Counting the vibrational levels of ²⁶Mg⁺–²⁰Ne

Let ρ = r/(3.2 Å) > 0 be the scaled separation in ²⁶Mg⁺–²⁰Ne, and u = 1/ρ. Without rotation, in cm⁻¹,

H = −B d²/dρ² + V, B = 0.1457, V = −157u⁴ − 437u⁶ + 153u⁸ + 626u¹⁰ − 464u¹² + 93u¹⁴.

B belongs to the reduced mass 11.3 daltons. V was fitted to counterpoise-corrected CCSD(T) energies in a diffuse triple-zeta basis from 2.5 to 6.4 Å (rms error 0.9% of the depth), so its coefficients are not the true long-range constants. The rounded numbers define H, whose continuum starts at 0.

Bound the number N of negative eigenvalues, and the scattering length of this model. All claims are about this model, not about experiment.

Bounds on the scattering length, and figures marked "at least" or "at most", are rounded outwards (lower ones down, upper ones up).

The substitution ψ(ρ) = ρφ(u) turns ⟨H⟩/B into ∫(φ′² + qφ²)du, where bound states have φ(0) = 0, and

q = V/(Bu⁴) ≈ −1078 − 2999u² + 1050u⁴ + 4296u⁶ − 3185u⁸ + 638.3u¹⁰.

The long tail is now a finite well, since q ≥ 0 beyond u ≈ 1.22267. Bargmann's bound is the integral of u|q| over that well, about 805.43 + 1675.71 − 584.7 − 2682.24 + 2377.65 − 593.68 = 998.17, so N ≤ 998.

The curve Au⁶ − Cu⁴ is solvable at zero energy, by u·exp(−√(A/B)u²/2) times Laguerre polynomials, and gains a level each time C/√(AB) passes 3, 7, 11, …. It lies under V for A = 280 and C = 472.5, as 315.5 − 717u² + 153u⁴ + 626u⁶ − 464u⁸ + 93u¹⁰ ≥ 0. Then C/√(AB) = 73.98, so N ≤ 18.

By Sturm's oscillation theorem, N is the number of nodes of the solution of φ″ = qφ that decays into the repulsive wall; it need not vanish at u = 0. Enclose q between staircases and integrate from a point beyond which q ≥ 0. The higher staircase, started with φ = 0, raises H and can only lose nodes. The lower one, started with φ′ = 0, can only gain them. On 4 steps of 0.31, with the phase 0.31√(−q) of each step in units of π:

u | q at most | phase | nodes so far | q at least | phase | nodes so far
1.24 to 0.93 | 100 | – | 0 | −1580 | 3.92 | 4
0.93 to 0.62 | −1570 | 3.91 | 4 | −1960 | 4.37 | 8
0.62 to 0.31 | −1350 | 3.63 | 7 | −1900 | 4.30 | 13
0.31 to 0 | −1070 | 3.23 | 11 | −1360 | 3.64 | 16

These staircases give 11 ≤ N ≤ 16. Once the two counts agree, no level crosses zero between the staircases, and the scattering length −3.2φ′(0)/φ(0) Å lies between theirs. Starting from u = 1.5:

steps | N | scattering length (Å) | time
16 | 13 to 15 | no bound | 60 ms
64 | 14 | [−48, 128] | 200 ms
256 | 14 | [4, 47] | 20 ms
1024 | 14 | [19.8, 29.3] | 60 ms
4096 | 14 | [23.3, 25.7] | 300 ms
16384 | 14 | [24.22, 24.80] | 900 ms
65536 | 14 | [24.43, 24.59] | 3.8 s

So ²⁶Mg⁺–²⁰Ne has exactly 14 vibrational levels in this model. Bargmann's integral is 71.3 times that, and the solvable curve has 4 too many. The semiclassical count, the integer part of ∫√(−q)du/π + 1/4 = 14.425, is right. Gribakin and Flambaum's estimate of the length is −105.044 tan 13.9248022π = 25.288 Å, which is too high by at least 0.69 Å. Some other isotopes, with 65536 steps:

pair | B | semiclassical | N | scattering length (Å)
²⁴Mg⁺–²⁰Ne | 0.151 | 14.17 | 14 | [166.80, 167.28]
²⁴Mg⁺–²¹Ne | 0.1471 | 14.36 | 14 | [49.32, 49.49]
²⁵Mg⁺–²¹Ne | 0.1443 | 14.49 | 14 | [1.39, 1.54]
²⁴Mg⁺–²²Ne | 0.1435 | 14.53 | 14 | [−11.82, −11.68]
²⁶Mg⁺–²²Ne | 0.1382 | 14.80 | 14 | [−155.12, −154.67]

Gaps and ratios use the printed bounds unless stated. Intermediate decimals and uncertified values are each rounded from full precision.